The one-dimensional soft-Coulomb model of [Li–H–H]²⁺

Three electrons on a continuous line repel by w(r) = 1/√(r² + 2.25), in atomic units. Fixed nuclei of charges 3, 1 and 1 at x = −3.25, 0.75 and 3.25 attract each with v(x) = −3/√((x + 3.25)² + 2.25) − 1/√((x − 0.75)² + 2.25) − 1/√((x − 3.25)² + 2.25). E is the lowest doublet, and E′ the lowest quartet. Nuclear repulsion is not included.

Bounds, including those on v, orbital energies and Onsager's cost, are rounded outwards (lower ones down, upper ones up). Gaps and the percentage recovered come from the printed numbers.

Cutting the line at ±13 with Neumann conditions can only lower E, and v ≥ −0.438 outside. With one, two or three electrons out there, their repulsion dropped and the rest bounded as below, the energy is at least −3.543 − 0.438 = −3.981, −2.032 − 2 × 0.438 = −2.908 or −3 × 0.438 = −1.314. So a lower bound for |x| < 13 holds on the whole line, up to −3.981.

At the nuclei, v(−3.25) = −2 − 1/√18.25 − 1/√44.5 = −2.384, v(0.75) = −3/√18.25 − 2/3 − 1/√8.5 = −1.712 and v(3.25) = −3/√44.5 − 1/√8.5 − 2/3 = −1.459. Inside the cuts, orbitals 1 to 4 have energies of at least −2.032, −1.600, −1.386, −1.152. Dropping w gives E ≥ −2 × 2.032 − 1.600 = −5.664.

Onsager: w is positive definite, so the three electrons with countercharges 1.7, 0.7 and 0.4 at −3.25, 0.75 and 3.25 have energy ≥ 0, self-terms included. In place of their repulsion, v becomes −1.3/√((x + 3.25)² + 2.25) − 0.3/√((x − 0.75)² + 2.25) − 0.6/√((x − 3.25)² + 2.25), at a cost of ½(3 + 1.7² + 0.7² + 0.4²)w(0) + 0.28w(2.5) + 1.19w(4) + 0.68w(6.5) ≤ 2.657. The new levels inside the cuts give E ≥ −2 × 0.818 − 0.626 − 2.657 = −4.919, recovering 70% of w's effect (about 1.07).

A preliminary trial state gives E ≤ −4.59. Bazley's inequality w ≥ P[P(w + c)⁻¹P]⁻¹P − c holds for any projection P and shift c > 0. If P keeps the orbital products with energy under the cutoff −4.59 + 3c, all others stay at or above −4.59, and a finite matrix gives the bound. Projected singly, the pairs in the orbitals (1,1,2), even or odd under exchange, would trade means for harmonic means:
pair | number | ⟨w⟩ | 1/⟨1/(w + 0.02)⟩ − 0.02
(1,1) even | 1 | 0.539 | 0.508
(1,2) odd | 1.5 | 0.353 − 0.038 ≈ 0.315 | 0.280
(1,2) even | 0.5 | 0.353 + 0.038 ≈ 0.391 | 0.326
First order is about −5.664 + 0.539 + 1.5 × 0.315 + 0.5 × 0.391 ≈ −4.457. The cutoff −4.53 keeps 18 doublets and gives −4.608. The best trial state's main configurations in the first eight orbitals have these uncertified weights.
orbitals | energy | in that matrix's lowest state | in the best trial state
(1,1,2) | −2 × 2.032 − 1.600 = −5.664 | 0.6321 | 0.6315
(1,1,3) | −2 × 2.032 − 1.386 = −5.450 | 0.2978 | 0.2955
(1,1,4) | −2 × 2.032 − 1.152 = −5.216 | 0.0522 | 0.0515
(1,2,3) | −2.032 − 1.600 − 1.386 = −5.018 | 0.0099 | 0.0090
(1,2,4) | −2.032 − 1.600 − 1.152 = −4.784 | 0.0031 | 0.0039
(2,2,3) | −2 × 1.600 − 1.386 = −4.586 | 0.0012 | 0.0017
(1,3,4) | −2.032 − 1.386 − 1.152 = −4.570 | 0.0010 | 0.0013
all others | – | 0.0027 | 0.0056

Rayleigh–Ritz with walls at ±13 gives upper bounds, and gaps are relative to w's effect, 1.07.
c | cutoff | Neumann states | lower | upper | gap | time
0.02 | −4.53 | 18 | −4.608 | −4.593 | 1.4% | 30 ms
0.2 | −3.99 | 45 | −4.6004 | −4.5966 | 0.36% | 40 ms
0.5 | −3.09 | 174 | −4.59840 | −4.59769 | 0.066% | 60 ms
1 | −1.59 | 754 | −4.59798 | −4.59787 | 0.010% | 0.27 s
So −4.59798 ≤ E ≤ −4.59787. The trial state has ⟨Σw⟩ ≈ 0.958 and largest natural occupations 1.990, 0.999, 0.009, 0.002, with 1.933, 0.652 and 0.415 electrons nearest to x = −3.25, 0.75 and 3.25.

The same method encloses the other state.
state | bound without w (inside the cuts) | main orbitals and weight | lower | upper | minus E
lowest quartet | −5.018 | (1,2,3), 87% | −4.1880446 | −4.1880367 | [0.4098254, 0.4099433]

Moving the three nuclei gives:
spacings | nuclear repulsion | that plus E | E′ − E
3, 1.5 | w(1.5) + 3w(3) + 3w(4.5) = 1.9983 | [−2.99638, −2.99626] | [0.48301, 0.48328]
3.5, 2 | w(2) + 3w(3.5) + 3w(5.5) = 1.7141 | [−3.06405, −3.06394] | [0.43381, 0.43405]
4, 2.5 | w(2.5) + 3w(4) + 3w(6.5) = 1.494963 | [−3.10302, −3.10290] | [0.4098254, 0.4099433]
4.5, 3 | w(3) + 3w(4.5) + 3w(7.5) = 1.3228 | [−3.12385, −3.12353] | [0.40061, 0.40103]
5.5, 4 | w(4) + 3w(5.5) + 3w(9.5) = 1.0722 | [−3.13685, −3.13652] | [0.40339, 0.40401]
The total falls at each step outwards.